The quadrupole moment Θ_zz of ClBO from density matrices under an energy cap

ClBO is linear, in the order Cl–B–O along z. It has Cl–B = 1.69 Å and B–O = 1.21 Å. Ĥ is the Coulomb Hamiltonian of 10 electrons (20 more are frozen) in 9 orbitals: 9σ² 2π⁴ 3π⁴ of Hartree–Fock (RHF) in cc-pVDZ, and the 4 virtual combinations closest to the STO-3G space. Its rounded integrals define a finite-basis problem, not the continuum one. Energies are in mEh, with totals counted from E(RHF) = −559.139 Eh. The Fock levels are 9σ −624 (78% on O), 2π −567 (56% on Cl), 3π −496 (54% on O), 4π 287 (72% on B), 10σ 306 (62% on B) and 11σ 1027 (62% on B). Percentages are uncertified weights of orbitals on atoms and, below, of vectors in excitations i → a of the RHF determinant (only the largest are listed).

ψ is the lowest of 1386 ¹A₁ states (in C₂v), and A is the quadrupole moment Θ_zz, ½Σq(3z² − r²) over all charges q, about the centre of nuclear charge (in ea₀²). Operators are projected on these states. Enclose ⟨A⟩ in ψ by semidefinite programs over the 504 elements of the one- and two-electron density matrices, given the electron number N, the spin S and an upper bound U on the energy. Bounds are rounded outwards. Widths are taken from the printed bounds; other table entries, intermediate steps and diagnostics use unrounded values.

The one-electron matrix of A has the rounded eigenvalues −14.15, −11.68 (×2), −4.12, −3.26 (×2), −1.95, −0.57 (×2), and the nuclei and frozen electrons add 68.24. Filling the unrounded ones from either end with 5 pairs gives A₋ = −21.6 ≤ A ≤ A₊ = 49. Shell by shell, RHF gives 68.241 (nuclei and frozen electrons) − 2×12.695 (9σ) − 4×4.319 (2π) − 4×7.636 (3π) ≈ −4.97. Every state has ⟨O†O⟩ ≥ 0 for O ~ aa (D), a†a† (Q) and a†a (G), and ⟨O†O + OO†⟩ ≥ 0 for aaa (T1) and a†aa (T2). For O ~ a†a that keep its spin and spatial symmetry, the eigenstate ψ also obeys 9 Brillouin equations ⟨[Ĥ, O]⟩ = 0 (B) and, being the lowest, stability, ⟨[O†, [Ĥ, O]]⟩ ≥ 0 (St). So ⟨A⟩ lies between the extremes of A over all density matrices that pass these tests and have ⟨Ĥ⟩ ≤ U; no gap is needed. With U = −69.81, from full CI, verified dual solutions give these intervals, whose widths are in units of 1.14, the distance from RHF's −4.97 to the uncertified true −3.83:
conditions | largest block | seconds | energy ≥ | ⟨A⟩ | width
D and occupations ≤ 2 | 18 | 0.19 | −6921 | [−21.1, 35.7] | 50
DQ | 18 | 0.23 | −411 | [−9.3, 15.9] | 22
DQG | 27 | 0.63 | −74.8 | [−5.1, −2.4] | 2.4
DQG + B | 27 | 0.57 | −74.8 | [−4.12, −3.30] | 0.72
DQG + T1 + T2 | 189 | 23 | −70.05 | [−4.11, −3.54] | 0.50
DQG + T1 + T2 + B | 189 | 18 | −70.05 | [−3.91, −3.73] | 0.16

B removes 70% of the DQG width. It cannot raise the energy bound, since the relaxed set is closed under orbital rotations. T1 and T2 take the distance from that bound to U from 4.99 to 0.24, for which a square-root law predicts a width of 2.7×√(0.24/4.99) ≈ 0.59; it is 0.57. Keeping occupations between 0 and 2, DQG + B gives [−4.2, −3.0] without D, [−4.3, −3.0] without Q and [−4.6, 15.3] without G.

On states of this N and S, with the squares O†O sorted by O's spin, the DQG certificates read, with rounded multipliers, A + 5.1 ⪰ 0.129(U − Ĥ) + squares, whose mean in ψ includes 70% from singlet G, 11% from triplet G and 8.1% from singlet Q; and −2.4 − A ⪰ 0.131(U − Ĥ) + squares, whose mean in ψ includes 75% from singlet G, 7.1% from triplet G and 7.0% from singlet Q. DQG's extreme one-electron density matrices (uncertified) differ most in:
element | of A | at the minimum | in ψ | at the maximum
2π–4π | 3.31 | −0.013 | 0.027 | 0.078
3π–4π | 3.09 | −0.014 | 0.025 | 0.057
9σ–11σ | 3.35 | −0.030 | −0.014 | 0.002
4π (one orbital) | −3.56 | 0.037 | 0.041 | 0.055
The minimum has |⟨[Ĥ, O]⟩| = 99 for the rotation of 9σ into 11σ, and a violated doublet T2 condition, led by a†(4π) a(3π) a(11σ). The maximum has |⟨[Ĥ, O]⟩| = 100 for the rotation of 9σ into 11σ, and a violated doublet T2 condition, led by a†(4π) a(10σ) a(2π).

Looser caps give these intervals, beside the extremes over genuine states under the same cap:
cap U | all ¹A₁ states (uncertified) | DQG | DQG + B | DQG + B + St
none | – | [−21.6, A₊] | [−14.7, 47.8] | [−7.7, 24.3]
0 (RHF) | [−8.5, 1.0] | [−8.7, 1.3] | [−5.1, −1.6] | [−5.0, −1.6]
−64.7 (CISD) | [−5.1, −2.5] | [−5.6, −1.9] | [−4.3, −3.1] | [−4.3, −3.1]
−69.81 (full CI) | [−3.860, −3.804] | [−5.1, −2.4] | [−4.12, −3.30] | [−4.12, −3.30]

Under the RHF and CISD caps, DQG + B gives a narrower interval than perfect knowledge of which density matrices belong to states would. With no cap, B and St leave 45% of DQG's interval, and B alone 89%. The RHF value, −4.969, is first excluded by DQG + B, and DQG + T1 + T2 + B proves that correlation in this space raises ⟨A⟩ by 1.05 to 1.24 ea₀². ⟨A⟩ is negative, as DQG is the first to prove.